The best shape of cluster for the pair-hopping model on the body-centred cubic lattice at n = 1/4

Spin-½ electrons move on an infinite three-dimensional lattice. The bond vectors, in the lattice basis, are (1,0,0), (0,1,0), (0,0,1), (1,1,1). Each site has eight bonds.

  H = Σ_bonds [−t T_ij − W P_ij] + Σ_sites U d_i,

with T_ij = Σ_σ (c†_iσ c_jσ + h.c.), n_i = n_i↑ + n_i↓, d_i = n_i↑ n_i↓ and P_ij = c†_i↑ c†_i↓ c_j↓ c_j↑ + h.c. Here t = 1, W = 1 and U = −2. There are n = 1/4 electrons per site, and e is the ground-state energy per site.

Which of these clusters of four sites gives the highest lower bound on e? Sites are named by position, so 100 is the site at (1,0,0).
  (a) 000 001 010 111
  (b) 000 001 011 012
  (c) 000 001 011 111

Bounds are rounded outwards (lower ones down, upper ones up), and a tiny safety margin can shift even round values. Gaps come from the printed numbers.

Averaging a ground state over the lattice's symmetries keeps its energy and gives equivalent terms equal means. So if a cluster operator h has the same total coefficient, for each type of term, as one cell of H − μ Σ n_i, then e − 0.25μ = ⟨h⟩, which is at least the lowest level λ of h over all sectors of particle number and Sᶻ. Each bound has its own best μ, and a cluster's means refer to a mixture of the lowest states of h with the right density. A cell has four bonds, so with the sites numbered as listed, equal weights are:
cluster | bonds | shape | weight of a bond | of a site
(a) | 12 13 14 | star | 4/3 | 1/4
(b) | 12 23 34 | path | 4/3 | 1/4
(c) | 12 14 23 34 | 4-ring | 1 | 1/4

Upper bounds come from trial states. Uncorrelated sites, filled at random so as to minimize just the on-site terms, have energy −0.25. A BCS state (on-site pair amplitudes up to 0.26) gives e ≤ −1.5209. Separate rods holding 7/12 of the bonds, in matrix-product states of bond dimension 50, give e ≤ −1.1650. A gap is the distance from a lower bound to −1.5209, relative to the energy −0.25 + 1.5209 = 1.2709 gained over the uncorrelated sites.

Each bound is at its best μ. N lists the particle numbers in one optimal mixture, with uncertified probabilities.
cluster | equal weights | optimized weights | gap | N | seconds
(a) | −2.8979 | −2.4472 | 73% | 0 (0.50), 2 (0.50) | <0.1
(b) | −2.7107 | −2.4622 | 74% | 0 (0.50), 2 (0.50) | <0.1
(c) | −2.4622 | −2.4622 | 74% | 0 (0.50), 2 (0.50) | <0.1

Cluster (a) is best after optimization, while with equal weights (c) is best. More bonds do not settle it: (c) has 4, against 3 in (a). Reweighting helps (a) most, by 0.4507.

The weights of (b), at μ = −9.85, round to
  h = −2(T_12 + T_34)/2 − 2 T_23 − 1.27(P_12 + P_34)/2 − 2.73 P_23 + 0.45(d_1 + d_4)/2 − 2.45(d_2 + d_3)/2 + 1.63(n_1 + n_4)/2 + 8.22(n_2 + n_3)/2.
With 0, 1, 2, … electrons the lowest levels are about 0.000, 0.27, 0.001, 0.68, 1.38, 3.55, 5.13, 12.57, 17.70. The proved minimum gives e ≥ −0.0001 − 9.85 × 0.25 = −2.4626. A separate certificate, not shown, has less rounded coefficients, and its own minimum over all particle numbers gives −2.4622.

For (a), at μ = −9.79, h is the sum over rows of the coefficient times the average of the operators.
operators | equal share | mean at equal shares (uncertified) | optimized coefficient, rounded
d_i, total −2:
  d_1 | 1/4 | 0.17 | −2.79
  d_2, d_3, d_4 | 3/4 | 0.04 | 0.79
n_i, total 9.79:
  n_1 | 1/4 | 0.52 | 5.79
  n_2, n_3, n_4 | 3/4 | 0.16 | 4
The terms that leave no choice add −4(T_12 + T_13 + T_14)/3 − 4(P_12 + P_13 + P_14)/3.
The levels are about 0.000, 0.35, 0.001, 1.45, 2.74, 4.35, 5.81, 12.87, 17.58. The proved minimum gives e ≥ −0.0001 − 9.79 × 0.25 = −2.4476. A separate certificate with less rounded coefficients gives −2.4472. Equal weights let ⟨n_1⟩ exceed ⟨n_2⟩ by 0.36, and the optimum brings both to about 0.25.

The gap 0.9263 of (a) splits among the terms of H by the difference of their uncertified means:
term | coefficient per site | mean in the bound | in the best trial state | part of the gap
T_ij | −4 | 0.4612 | 0.2000 | 1.045
d_i | −2 | 0.0603 | 0.0826 | −0.045
P_ij | −4 | 0.1205 | 0.1389 | −0.074

Two shapes can share H, each adding its own λ. Pairing (a) with (b) or (c) gains nothing at this precision.

Result: −2.4472 ≤ e ≤ −1.5209, a gap of 73%. The lower bound comes from the separate certificate for cluster (a).

With U and W tripled, the optimized bounds become (a) −4.2131, (b) −4.2753 and (c) −4.2753, so the lead is unchanged.